Raising a lower bound one Pauli string at a time: 10 electrons in 9 orbitals of hydrazoic acid with its N1–H bond stretched to 1.95 Å

Hydrazoic acid (HN₃, SMILES N=[N+]=[N-], with its heavy atoms numbered from the left), with its N1–H bond stretched from 1.00 to 1.95 Å. It lies in the xy plane. Bond lengths in Å: N1–N2 1.19; N2–N3 1.12. We keep 10 electrons in 9 localized RHF/cc-pVDZ orbitals, and freeze the other 12. Filled in the mean field: 1 = sp(N3), 2 = sp(N1), 3 = π(N2–N3), 4 = πz(N2–N3), 5 = σ(N1–H). Empty: 6 = σ*(N1–H), 7 = π*(N2–N3), 8 = πz*(N1–N2–N3), 9 = outer sp(N3). Outer orbitals lie beyond the valence shells.

We keep only the states in which each of the orbital pairs (1, 9), (3, 7), (4, 8) and (5, 6) holds one up and one down electron. Orbital 2 stays full. Each electron is then a qubit, which is 0 in the first orbital of its pair and 1 in the second. Qubits 1, 2, 3 and 4 are the pairs' up electrons, and 5, 6, 7 and 8 their down electrons. Leaving out states can only raise the energy, so a lower bound for these qubits is not one for the whole active space. In Pauli strings, with rounded coefficients in millihartree and without its constant or any very small terms, H is defined as the average of this sum and its image under the exchange of qubits 1 ↔ 5, 2 ↔ 6, 3 ↔ 7 and 4 ↔ 8:
63 X1 − 1332 Z1 + 89 X2 − 520 Z2 − 43 X3 − 562 Z3 + 48 X4 − 257 Z4 + 86 X1X2 + 28 X1Z2 − 4 Y1Y2 − 2 Z1X2 + 3 Z1Z2 − 93 X1X3 − 30 X1Z3 + 5 Y1Y3 + 6 Z1Z3 − 13 X1X4 − 8 X1Z4 + 4 Z1X4 + 130 X1X5 − 60 X1Z5 + 16 Z1Z5 + 106 X1X6 + 43 X1Z6 − 32 Z1X6 − 12 Z1Z6 − 116 X1X7 − 27 X1Z7 + 35 Z1X7 + 10 Z1Z7 − 13 X1X8 − 9 X1Z8 + 6 Z1X8 + 3 Z1Z8 − 189 X2X3 − 57 X2Z3 + 3 Y2Y3 − 48 Z2X3 − 11 Z2Z3 + 56 X2X4 + 9 X2Z4 − 7 Y2Y4 − 2 Z2X4 + 6 Z2Z4 + 143 X2X6 + 69 X2Z6 + 15 Z2Z6 − 218 X2X7 − 65 X2Z7 − 56 Z2X7 − 7 Z2Z7 + 11 X2X8 − 12 X2Z8 + 10 Z2X8 − 36 X3X4 + 12 X3Z4 − 38 Z3X4 + 9 Z3Z4 + 134 X3X7 + 85 X3Z7 + 29 Z3Z7 − 37 X3X8 + 13 X3Z8 − 42 Z3X8 + 10 Z3Z8 + 170 X4X8 + 14 X4Z8 + 8 Z4Z8

E₀ is the lowest eigenvalue of this H. Its energy is linear in the moments, the expectation values of Pauli strings. As H is real, we can take the state to be real, so that strings with an odd number of Y's have moment zero. We also average the state over the exchange, so that a string and its image have the same moment. Minimizing ⟨H⟩ over all values of the moments that meet a chosen set of necessary conditions is a semidefinite program, and gives a lower bound (the moment or sum-of-squares hierarchy, or bootstrap).

The conditions that we impose are:
- Box bounds: every moment is within ±1.
- The square O†O has ⟨O†O⟩ ≥ 0 for every real combination O of the operators in a chosen basis, so that their moment matrix ⟨A†B⟩ is positive semidefinite. The basis can hold 1 and any string on one or two qubits, times i if it has an odd number of Y's. Products follow from X² = Y² = Z² = 1, XY = iZ, YZ = iX and ZX = iY. A moment enters the program when it first appears in H or in a condition, so a larger basis can bring new unknowns. So we test a candidate on the known part of its matrix, leaving out the operators whose products with it are new moments.

This H is small enough to diagonalize, so we do that first. To make a trial state, we take the main kets of the exact lowest state, and optimize and round their amplitudes. This trial state, which we don't normalize, gives an upper bound. Its kets give the qubits in order, with Z = 1 on 0 and Z = −1 on 1.
ψ = 100|00000000⟩ − 33|00010001⟩ − 11|01000100⟩ − 10|00100010⟩ + 7|00100100⟩ + 7|01000010⟩ + 5|01100000⟩ − 5|10001000⟩ + 5|00000110⟩ − 4|01010000⟩ − 4|00000101⟩ + 4|01010101⟩ − 3|01000000⟩ − 3|00100000⟩ − 3|00000100⟩ − 3|00000010⟩ + 3|00110011⟩ − 2|01001000⟩ + 2|00101000⟩ − 2|10000100⟩ + 2|00010100⟩ + 2|10000010⟩ + 2|01100110⟩ + 2|01000001⟩ − 2|01110001⟩ + 2|10011001⟩ − 2|00110101⟩ − 2|01010011⟩ − 2|00010111⟩ − |11000000⟩ + |10100000⟩ + |00001010⟩
Its energy is U ≈ −2710.333, and its correlation energy, counted from its first ket, is 124. By the gap we mean U minus the lower bound, and by a gain or loss a rise or fall of the lower bound. We also use E₀ to judge our progress and decide when to stop.

We start with these operators in the basis:
Basis: 1, X1, iY1, Z1, X2, iY2, Z2, X3, iY3, Z3, X4, iY4, Z4, X5, iY5, Z5, X6, iY6, Z6, X7, iY7, Z7, X8, iY8, Z8
The bound is then −2729.11.

At each step we look for single operators or small groups that would rule out the current minimizer, and shortlist them, mainly by cheap estimates that use ψ. We try each candidate by solving again, and keep the one that raises the bound most per operator. Those that we show or work through are picked afterwards: the winner, and a sample that favours large gains and violations. Choices are made before rounding, and ties or very near ties are broken arbitrarily. Gains, losses and computed bounds follow from the rounded gaps, so a very small gain or loss shows as zero. Moments, matrix entries, weights and other diagnostics are each rounded from unrounded values, so they can disagree in the last digits, or show as zero when small. Numbers are computed in floating point unless they are called proved. Proved bounds are rounded outwards, and the windows between them come from the printed numbers, as do percentages. By the minimizer we mean the optimal moments, taken near their analytic centre if they aren't unique.

The dual solution is a certificate: it writes ⟨H⟩ as the bound plus nonnegative terms, such as weighted squares. A term's slack is its value in ψ, so the slacks add up to the gap and show where the bound, or ψ, falls short. In a tight certificate, an operator's square can therefore have a large weight only if the operator nearly annihilates ψ. A certificate's split into squares isn't unique, so squares that we quote in different places can come from different splits. If a square averages to −v at the minimizer, forcing it up to zero should raise the bound by about kv²/2, where k is its stiffness. A new operator often gains more than that, since it allows other squares too. One extra solve gives the stiffness of every square: 1/k = gᵀ(∇²Φ)⁻¹g, where g is the gradient of that average with respect to the independent moments, and Φ = −μ Σ log det is the interior-point solver's barrier, summed over the blocks and scalar inequalities, at the central path's point with μ = gap/200.

Step 1. The gap is 18.78. We try 29 candidates, and show 10.
Terms with most slack, taking at most one from each block: the square of X3 + X7 − 0.91 X2 − 2.63 + … with weight 8.7 has 6.9.
The off-diagonal moments that lower the minimizer's energy most, relative to ψ, are ⟨X4X8⟩ = −0.64 (−0.59 in ψ; coefficient 170 in ⟨H⟩, counting every term with this moment), ⟨X3X7⟩ = −0.22 (−0.18 in ψ; coefficient 134 in ⟨H⟩), ⟨X2X6⟩ = −0.24 (−0.20 in ψ; coefficient 143 in ⟨H⟩) and ⟨X2X7⟩ = 0.135 (0.115 in ψ; coefficient −218 in ⟨H⟩).
add | lowest eigenvector of the enlarged matrix | eigenvalue −v | eigenvector's square in ψ | k | kv²/2 | gain
Z2X6 | 0.8 X6 + 0.5 iY6 − 0.4 Z2X6 − 0.2 iY2 + … | −0.052 | 0.012 | 2800 | 3.8 | 1.71
Z2Z6 | 0.5 Z2 + 0.5 Z6 − 0.5 Z2Z6 − 0.5 + … | −0.11 | 0.048 | 690 | 4.2 | 1.26
iY3Z7 | 0.8 iY3 + 0.4 X3 − 0.4 iY3Z7 + 0.2 X7 + … | −0.054 | 0.0073 | 3200 | 4.7 | 2.78
iZ3Y7 | 0.8 iY7 + 0.4 X7 − 0.4 iZ3Y7 + 0.2 X3 + … | −0.054 | 0.0073 | 3200 | 4.7 | 2.78
iX4Y8 | 0.6 Z8 + 0.6 Z4 + 0.5 iX4Y8 − 0.1 + … | −0.47 | 0.057 | 240 | 27 | 6.94
X4Z8 | 0.6 X4 − 0.5 X4Z8 + 0.5 iY4 − 0.5 iY8 + … | −0.33 | 0.064 | 300 | 16 | 6.30
iY4X8 | 0.6 Z4 + 0.6 Z8 + 0.5 iY4X8 − 0.1 + … | −0.47 | 0.057 | 240 | 27 | 6.94
iY4Z8 | 0.6 iY4 + 0.5 X4 − 0.5 iY4Z8 + 0.5 X8 + … | −0.33 | 0.066 | 300 | 16 | 6.61
Z4X8 | 0.6 X8 − 0.5 Z4X8 + 0.5 iY8 − 0.5 iY4 + … | −0.33 | 0.064 | 300 | 16 | 6.30
iZ4Y8 | 0.6 iY8 + 0.5 X8 − 0.5 iZ4Y8 + 0.5 X4 + … | −0.33 | 0.066 | 300 | 16 | 6.61
We keep iX4Y8.

Step 2. The gap is 11.84. We try 29 candidates, and show 11.
(a) The minimizer has ⟨Z2Z3⟩ = 0.987 (0.93 in ψ) and ⟨Y3Y7⟩ = 0.262. For O = Z6 − Z7 − 0.3 iY3X7,
⟨O†O⟩ = 2.09 − 2⟨Z2Z3⟩ − 0.6⟨Y3Y7⟩ = 2.090 − 1.974 − 0.157 = −0.041, against 0.10 in ψ.
Adding iY3X7 would bring in 7 new moments, and give the enlarged matrix the lowest eigenvalue −0.081, whose eigenvector's square has stiffness 940, which suggests a gain of 3.1. It gains 2.47.
(b) The minimizer has ⟨Z3Z7⟩ = 0.80 (0.97 in ψ) and ⟨Z3⟩ = 0.948. For O = iY3 + 0.5 X3 − 0.5 iY3Z7 − 0.3 iY7,
⟨O†O⟩ = 1.59 − 2⟨Z3⟩ − 0.6⟨Y3Y7⟩ + 0.5⟨Z3Z7⟩ = 1.590 − 1.896 − 0.157 + 0.400 = −0.063, against 0.020 in ψ.
Adding iY3Z7 would bring in 7 new moments, and give eigenvalue −0.054 and stiffness 3400, so we expect 5.0. It gains 3.00.
Gains from other candidates: iZ1Y2, iY2Z5 and iY2Z6 → 2.58; iY2X6 → 1.70; iZ2Y6 → 2.32; Z2Z6 → 1.28; Z2Z7 → 0.23; X3Z7 → 2.47; Z3X7 → 2.47; iZ3Y7 → 3.00; Z3Z7 → 1.85.
We keep iY3Z7. The new certificate has iY3Z7 in the square of X7 + 0.9 iY7 + 0.31 X3 − 0.17 iY3Z7 + …, with weight 217.

Step 3. The gap is 8.84. We try 30 candidates, and show 11.
Terms with most slack: the square of X7 − 0.78 X2 − 0.78 X6 + 0.72 iY7 + … with weight 115 has 3.8.
The minimizer has ⟨Z2Z6⟩ = 0.78 (0.96 in ψ), ⟨Z2⟩ = 0.942, ⟨X2X6⟩ = −0.23 and ⟨Y2Y6⟩ = 0.26. For O = iY2 − 0.6 iY2Z6 + 0.5 X2 + 0.3 X6,
⟨O†O⟩ = 1.7 − 2.2⟨Z2⟩ + 0.6⟨Z2Z6⟩ − 0.36⟨Y2Y6⟩ + 0.3⟨X2X6⟩ = 1.700 − 2.072 + 0.468 − 0.094 − 0.069 = −0.067, against 0.030 in ψ.
Adding iY2Z6 would bring in 8 new moments, and give eigenvalue −0.054 and stiffness 2800, so we expect 4.1. It gains 1.91.
Gains from other candidates: iZ1Y2, iY2Z5 and iY2Z6 → 2.29; X1X5 → 0.35; iY1Z5 → 0.57; iX2Y6 → 1.45; X2Z6, Z2X6 and Z5X6 → 1.87; iZ2Y6 → 1.91; Z2Z6 → 0.91; iX3Y7 → 0.36; iY3X7 → 0.38; Z5Z6 → 0.31.
We keep iY2Z6. The new certificate has iY2Z6 in the square of X6 + 0.91 iY6 + 0.21 X2 − 0.17 iY2Z6 + …, with weight 228.

Step 4. The gap is 6.93. We try 30 candidates, and show 7.
Off the diagonal, the energy is lowered most by ⟨X2X7⟩ = 0.132 (0.115 in ψ; coefficient −218 in ⟨H⟩), ⟨X3Z7⟩ = −0.086 (−0.063 in ψ; coefficient 85 in ⟨H⟩) and ⟨X2X4⟩ = −0.118 (−0.087 in ψ; coefficient 56 in ⟨H⟩).
The minimizer has ⟨Z2Z3⟩ = 0.832 (0.93 in ψ), ⟨Z2⟩ = 0.9464, ⟨Z3⟩ = 0.9548 and ⟨Y3Y7⟩ = 0.225. For O = iY3 − 0.65 iY3Z7 − 0.4 iY3Z6 + 0.15 X7,
⟨O†O⟩ = 1.605 − 1.3⟨Z3⟩ − 0.8⟨Z2⟩ + 0.52⟨Z2Z3⟩ − 0.195⟨Y3Y7⟩ = 1.6050 − 1.2412 − 0.7571 + 0.4326 − 0.0439 = −0.0046, against 0.031 in ψ.
Adding iY3Z6 would bring in 6 new moments, and give eigenvalue −0.020 and stiffness 2100, so we expect 0.42. It gains 0.51.
Other candidates:
add | eigenvector | −v | in ψ | k | kv²/2 | gain
X1Z5 | 0.8 X1 + 0.4 iY1 − 0.4 X1Z5 − 0.1 iY5 + … | −0.0076 | 0.0011 | 38000 | 1.1 | 0.51
iY1Z5 | 0.8 iY1 + 0.4 X1 − 0.4 iY1Z5 + 0.1 X5 + … | −0.0082 | 0.0012 | 36000 | 1.2 | 0.55
Z2Z3 | 0.5 Z2 + 0.5 Z3 − 0.5 Z2Z3 − 0.5 + … | −0.069 | 0.011 | 210 | 0.50 | 0.24
iY2Z5 | 0.7 X2 + 0.6 iY2Z5 + 0.2 iY2Z6 + 0.2 Z6 + … | −0.014 | 0.011 | 2900 | 0.28 | 0.30
iZ6Y7 | 0.7 iY7 + 0.5 X7 − 0.3 iZ6Y7 − 0.2 X2 + … | −0.023 | 0.0064 | 1800 | 0.48 | 0.55
Z6Z7 | 0.5 Z6 + 0.5 Z7 − 0.5 Z6Z7 − 0.5 + … | −0.069 | 0.011 | 210 | 0.50 | 0.25
We keep iY1Z5. The new certificate has iY1Z5 in the square of X5 + 0.96 iY5 + 0.32 iY1 − 0.12 iY1Z5 + …, with weight 449.

Step 5. The gap is 6.38. We try 30 candidates, and show 9.
Terms with most slack: the square of X6 + 0.97 X5 + 0.87 iY5 − 0.85 X7 + … with weight 136 has 3.1.
The minimizer has ⟨Z1Z3⟩ = 0.929 (0.958 in ψ), ⟨Z1⟩ = 0.992 and ⟨Z3⟩ = 0.955. For O = Z5 + Z7 − Z5Z7 − 1,
⟨O†O⟩ = 4 + 4⟨Z1Z3⟩ − 4⟨Z3⟩ − 4⟨Z1⟩ = 4.000 + 3.716 − 3.820 − 3.968 = −0.072, against 0.0014 in ψ.
Adding Z5Z7 would bring in 12 new moments, and give eigenvalue −0.019 and stiffness 1900, so we expect 0.34. It gains 0.17.
Other candidates:
add | eigenvector | −v | in ψ | k | kv²/2 | gain
Z2X3, iZ2Y3 | 0.5 iY3 − 0.5 iZ2Y3 + 0.5 X3 − 0.5 Z2X3 + … | −0.074 | 0.0013 | 140 | 0.38 | 0.48
Z2Z3 | 0.5 Z2 + 0.5 Z3 − 0.5 Z2Z3 − 0.5 + … | −0.063 | 0.011 | 140 | 0.28 | 0.17
iZ2Y7 | 0.7 iY7 + 0.5 X7 − 0.3 X2 − 0.3 iZ2Y7 + … | −0.016 | 0.0055 | 1900 | 0.24 | 0.52
Z3Z5 | 0.5 Z3 + 0.5 Z5 − 0.5 Z3Z5 − 0.5 + … | −0.031 | 0.0014 | 2000 | 1.0 | 0.29
iY3Z6 | 0.8 iY3 + 0.3 X3 − 0.3 iY3Z6 − 0.2 X2 + … | −0.018 | 0.0060 | 1600 | 0.26 | 0.48
iZ3Y6 | 0.7 iY6 + 0.5 X6 − 0.3 iZ3Y6 − 0.3 X3 + … | −0.017 | 0.0051 | 1600 | 0.23 | 0.47
iZ6Y7 | 0.7 iY7 + 0.5 X7 − 0.3 iZ6Y7 − 0.2 X2 + … | −0.021 | 0.0062 | 1300 | 0.29 | 0.48
Z6Z7 | 0.5 Z6 + 0.5 Z7 − 0.5 Z6Z7 − 0.5 + … | −0.063 | 0.011 | 140 | 0.28 | 0.17
We keep iZ2Y7.

Step 6. The gap is 5.86. We try 29 candidates, and show 9.
add | eigenvector | −v | in ψ | k | kv²/2 | gain
Z1X3, iZ1Y3 | 0.5 iY3 − 0.5 iZ1Y3 + 0.5 X3 − 0.5 Z1X3 + … | −0.019 | 0.0004 | 2100 | 0.38 | 0.14
iY1Z7 | 0.8 iY1 + 0.5 X1 − 0.2 iY1Z7 − 0.09 X7 + … | −0.0047 | 0.0036 | 37000 | 0.41 | 0.25
Z1X7 | 0.8 X7 + 0.5 iY7 − 0.4 Z1X7 − 0.09 iY3 + … | −0.0081 | 0.0025 | 18000 | 0.59 | 0.18
Z1Z7 | 0.5 Z1 + 0.5 Z7 − 0.5 Z1Z7 − 0.5 + … | −0.029 | 0.0014 | 2100 | 0.88 | 0.21
iY3Z5 | 0.8 iY3 + 0.4 X3 − 0.4 iY3Z5 + 0.1 X7 + … | −0.0093 | 0.0027 | 19000 | 0.82 | 0.23
Z3X5 | 0.8 X5 + 0.6 iY5 − 0.2 Z3X5 + 0.08 iY3 + … | −0.0041 | 0.0031 | 42000 | 0.35 | 0.21
Z3Z5 | 0.5 Z3 + 0.5 Z5 − 0.5 Z3Z5 − 0.5 + … | −0.029 | 0.0014 | 2100 | 0.88 | 0.21
iY3X7 | 0.4 Z7 + 0.2 Z1 + 0.1 iY3X7 − 0.8 + … | −0.0053 | 0.0060 | 18000 | 0.25 | 0.47
iZ5Y7 | 0.7 iY7 + 0.5 X7 − 0.4 iZ5Y7 + 0.1 iZ2Y7 + … | −0.0056 | 0.0035 | 16000 | 0.25 | 0.14
We keep iY3X7.

Step 7. The gap is 5.39. We try 30 candidates, and show 9.
add | eigenvector | −v | in ψ | k | kv²/2 | gain
Z1Z3 | 0.5 Z3 − 0.5 Z1Z3 + 0.5 Z1 − 0.5 + … | −0.0079 | 0.00035 | 1700 | 0.05 | 0.04
iY1Z7 | 0.8 iY1 + 0.6 X1 − 0.2 iY1Z7 − 0.1 X3 + … | −0.0022 | 0.0027 | 49000 | 0.12 | 0.13
Z1Z7 | 0.5 Z7 + 0.5 Z1 − 0.5 Z1Z7 − 0.5 + … | −0.017 | 0.0014 | 1900 | 0.27 | 0.10
iY2Z3, iY2Z7 | 0.5 iY2Z3 − 0.5 X2 − 0.4 iY2Z7 − 0.4 iY2Z6 + … | −0.017 | 0.0058 | 910 | 0.13 | 0.20
iY2Z7 | 0.5 X3 + 0.4 X2 + 0.4 iY2Z7 + 0.3 iY3 + … | −0.0046 | 0.0041 | 9800 | 0.10 | 0.12
iY3Z5 | 0.8 iY3 + 0.5 X3 − 0.4 iY3Z5 + 0.09 X7 + … | −0.0053 | 0.0031 | 16000 | 0.22 | 0.12
Z3Z5 | 0.5 Z3 + 0.5 Z5 − 0.5 Z3Z5 − 0.5 + … | −0.017 | 0.0014 | 1900 | 0.27 | 0.10
iX3Y7 | 0.5 Z7 − 0.5 Z3 − 0.4 iX3Y7 + 0.4 iY3X7 + … | −0.014 | 0.0019 | 2100 | 0.21 | 0.18
iY6Z8 | 0.5 X8 + 0.5 iY6 + 0.5 X6 − 0.07 iY6Z8 + … | −0.0020 | 0.0035 | 90000 | 0.18 | 0.28
We keep iY6Z8.

Step 8. The gap is 5.11. We try 30 candidates, and show 11.
The minimizer has ⟨Z1Z7⟩ = 0.935 (0.959 in ψ), ⟨Z1⟩ = 0.993 and ⟨Z3⟩ = 0.958. For O = Z1 + Z7 − Z1Z7 − 1,
⟨O†O⟩ = 4 + 4⟨Z1Z7⟩ − 4⟨Z3⟩ − 4⟨Z1⟩ = 4.000 + 3.740 − 3.832 − 3.972 = −0.064, against 0.0055 in ψ.
Adding Z1Z7 would bring in 15 new moments, and give eigenvalue −0.017 and stiffness 1900, so we expect 0.27. It gains 0.09.
Gains from other candidates: iZ1Y7 → 0.11; iY3Z5 → 0.11; iZ3Y5 → 0.12; iX3Y7 → 0.18; X3Z7 → 0.08; Y3Y7 → 0.14; Z3X7 → 0.06; X4Z8 → 0.08; iZ5Y7 → 0.05; X6Z8 → 0.05.
We keep iX3Y7. To see why iX3Y7 and iY3X7 go together, note that iX3Y7|00000000⟩ = iY3X7|00000000⟩. So this ket of ψ is annihilated by iX3Y7 − iY3X7. Its square averages to 0.066 in ψ, against 1.0 for iX3Y7 alone. The new certificate has iX3Y7 in the square of X7 + 0.94 iY7 + 0.58 Z7 + 0.45 iY3X7 − 0.39 iX3Y7 + …, with weight 32.

With 8 operators added, the bound is −2715.26 and the gap is 4.93. We stop here, because little is left to gain in this way.

To see which of the first 7 choices still matter, we take each out of the final basis in turn:
operators | gain when added | loss if removed now
iX4Y8 | 6.94 | 5.99
iY3Z7 | 3.00 | 0.86
iY2Z6 | 1.91 | 1.70
iY1Z5 | 0.55 | 0.55
iZ2Y7 | 0.52 | 0.79
iY3X7 | 0.47 | 0.21
iY6Z8 | 0.28 | 0.28

The sum-of-squares certificate for the conditions that we chose, rounded to rational numbers and verified in exact arithmetic, proves E₀ ≥ −2715.27. These are some of its main squares:
weight | operator | slack
531 | X5 + 0.98 iY5 + 0.12 X1 + 0.12 iY1 + … | 1.29
226 | X7 + 0.9 iY7 − 0.33 X2 + 0.32 X3 + … | 1.39
134 | X2 + 0.96 iY2 + 0.38 X6 + 0.18 iY6 + … | 0.64
122 | iY1 + 0.92 X1 − 0.09 iY5 − 0.08 Z5 + … | 0.21
108 | X8 + 0.7 iY8 + 0.67 X4 + 0.35 + … | 0.78
101 | X6 + 0.99 iY6 − 0.22 iY2Z6 − 0.19 Z1 + … | 0.34
Note that X5|00000000⟩ = −iY5|00000000⟩. So this ket of ψ is annihilated by X5 + iY5. Its square averages to 0.013 in ψ, against 1.0 for X5 alone.
Note that X7|00000000⟩ = −iY7|00000000⟩. So this ket of ψ is annihilated by X7 + iY7. Its square averages to 0.072 in ψ, against 1.0 for X7 alone.
Note that X2|00000000⟩ = −iY2|00000000⟩. So this ket of ψ is annihilated by X2 + iY2. Its square averages to 0.088 in ψ, against 1.0 for X2 alone.

With the trial state, we have proved −2715.27 ≤ E₀ ≤ −2710.33, a window of 4.94, or 4.0% of ψ's correlation energy. Our earlier diagonalization gave E₀ ≈ −2714.05, so the lower bound is off by 1.22 and the upper by 3.72.